Weighted Anderson clusters for a spin-½ Heisenberg strip with four sites and one square per cell

Each cell n ∈ ℤ has spins aₙ, bₙ, cₙ and dₙ of length ½ (ħ = 1), and

H = Σₙ [aₙ·bₙ + cₙ·dₙ + aₙ·cₙ + bₙ·dₙ + 1.5 cₙ·aₙ₊₁].

Bound the ground-state energy per cell, e, by sharing each coupling among its copies in a finite cluster, equally and then optimally.

Gaps and percentage ranges come from the printed, rounded bounds, and the ranges are rounded outwards (lower ends down, upper ends up).

If the translates of K add up to H, then e is at least K's lowest level. All bounds are verified and rounded outwards. On the consecutive sites a₁, b₁, c₁, d₁, a₂ (written a₁…a₂), equal shares give

K = a₁·b₁ + c₁·d₁ + a₁·c₁ + b₁·d₁ + (3/2) c₁·a₂.

The sectors of K begin at −(9 + 4√7)/8 ≈ −2.448 for total spin ½ (5 multiplets), −1.125 for 3/2 (4) and 1.375 for 5/2 (1). So e ≥ −2.448.

On c₁…a₃, equal shares give

K = a₂·b₂ + (1/2) (c₁·d₁ + c₂·d₂) + a₂·c₂ + b₂·d₂ + (3/4) (c₁·a₂ + c₂·a₃).

The sectors of K begin at −2.4042 for total spin ½ (14 multiplets), −1.821 for 3/2 (14), −0.729 for 5/2 (6) and 1.375 for 7/2 (1). So e ≥ −2.405.

The lowest multiplet has ⟨c₁·d₁⟩ = −0.59 and ⟨c₂·d₂⟩ = −0.28; ⟨c₁·a₂⟩ = −0.32 and ⟨c₂·a₃⟩ = −0.47. To first order, moving part of a positive coupling to a copy with a higher mean raises the level. Optimizing and rounding gives

K = a₂·b₂ + 0.25 c₁·d₁ + 0.75 c₂·d₂ + a₂·c₂ + b₂·d₂ + c₁·a₂ + 0.5 c₂·a₃.

The sectors of K begin at −2.3495 for total spin ½, −2.014 for 3/2, −0.856 for 5/2 and 1.375 for 7/2. So e ≥ −2.350. This cluster's −2.349 in the table below uses the shares before rounding.

Matrix-product states of bond dimension χ give e ≤ −1.939 (χ = 2), −2.198 (χ = 4), −2.228 (χ = 8), −2.231 (χ = 16) and −2.232 (χ = 32 to 48). For 14 of the 33 clusters tried, picked by their results, the table has the lower bound with equal shares, that level's total spin, and the bound with optimized shares. A gap is the distance to −2.232 as a fraction of |e| ≈ 2.232.

cluster | spins | states | equal shares | total spin | gap | optimized | gap | time
a₁…a₂ | 5 | 32 | −2.448 | ½ | 9.7% | −2.448 | 9.7% | 0.01 s
b₁…c₂ | 6 | 64 | −2.388 | 1 | 7.0% | −2.388 | 7.0% | 0.01 s
c₁…a₃ | 7 | 128 | −2.405 | ½ | 7.8% | −2.349 | 5.2% | 0.02 s
a₁…d₂ | 8 | 256 | −2.436 | 0 | 9.1% | −2.344 | 5.0% | 0.07 s
a₁…a₃ | 9 | 512 | −2.366 | ½ | 6.0% | −2.291 | 2.6% | 0.08 s
b₁…b₃ | 9 | 512 | −2.389 | ½ | 7.0% | −2.329 | 4.3% | 0.06 s
c₁…c₃ | 9 | 512 | −2.414 | ½ | 8.2% | −2.302 | 3.1% | 0.07 s
d₁…d₃ | 9 | 512 | −2.436 | ½ | 9.1% | −2.344 | 5.0% | 0.1 s
b₁…c₃ | 10 | 1024 | −2.326 | 1 | 4.2% | −2.291 | 2.6% | 0.2 s
c₁…a₄ | 11 | 2048 | −2.350 | ½ | 5.3% | −2.279 | 2.1% | 0.2 s
a₁…d₃ | 12 | 4096 | −2.353 | 0 | 5.4% | −2.278 | 2.1% | 0.4 s
a₁…a₄ | 13 | 8192 | −2.329 | ½ | 4.3% | −2.262 | 1.3% | 0.5 s
b₁…c₄ | 14 | 16384 | −2.299 | 1 | 3.0% | −2.262 | 1.3% | 2 s
a₁…b₄ | 14 | 16384 | −2.335 | 0 | 4.6% | −2.262 | 1.3% | 2 s

So −2.262 ≤ e ≤ −2.232. The lower bound comes from the row a₁…a₄, whose shares are listed below. Optimized, a₁…a₃ already beats the −2.299 of 14 spins with equal shares. The cluster d₁…d₃, which cuts c₁·d₁, b₁·d₁, c₁·a₂ on the left and c₃·a₄ on the right, leaves an optimized gap of 0.112, which is 1.9 times the 0.059 of a₁…a₃, which cuts c₀·a₁ on the left and a₃·b₃, a₃·c₃ on the right. On c₁…a₄ optimizing gains 0.071. With the rest kept equal, reweighting aₙ·bₙ, cₙ·dₙ, aₙ·cₙ and bₙ·dₙ alone recovers 61% of the unrounded gain; cₙ·aₙ₊₁ alone, 38% (separate gains need not add up).

On a₁…a₄, the rounded shares below, listed from left to right, prove e ≥ −2.262. At the optimum, some state of the lowest level gives all copies of a term one mean. The means are uncertified.

term | copies' means at equal shares | new shares | common mean at the optimum | trial state
aₙ·bₙ | −0.50, −0.39, −0.34 | 0.02, 0.5, 0.48 | −0.369 | −0.396
cₙ·dₙ | −0.41, −0.35, −0.27 | 0.26, 0.56, 0.18 | −0.363 | −0.396
aₙ·cₙ | −0.41, −0.32, −0.24 | 0.15, 0.52, 0.33 | −0.331 | −0.348
bₙ·dₙ | −0.50, −0.53, −0.58 | 0.11, 0.55, 0.34 | −0.553 | −0.527
cₙ·aₙ₊₁ | −0.36, −0.45, −0.62 | 0.57, 0.78, 0.15 | −0.430 | −0.377

The classical energy is −1.375, so fluctuations deepen it by 62.3 to 64.6%. Linear spin-wave theory gives −2.1379, above [−2.262, −2.232].

With coupling J on cₙ·aₙ₊₁, the cluster c₁…a₃ has these rounded best shares. The upper bounds use χ ≤ 16.

J | equal-share bound | shares of cₙ·dₙ | cₙ·aₙ₊₁ | e ≥ | e ≤
0.375 | −2.164 | 0, 1 | 0.25, 0.125 | −2.023 | −2.011
0.75 | −2.203 | 0.1, 0.9 | 0.4, 0.35 | −2.086 | −2.048
2.25 | −2.783 | 0.4, 0.6 | 1.6, 0.65 | −2.754 | −2.657
3 | −3.256 | 0.5, 0.5 | 2.25, 0.75 | −3.231 | −3.162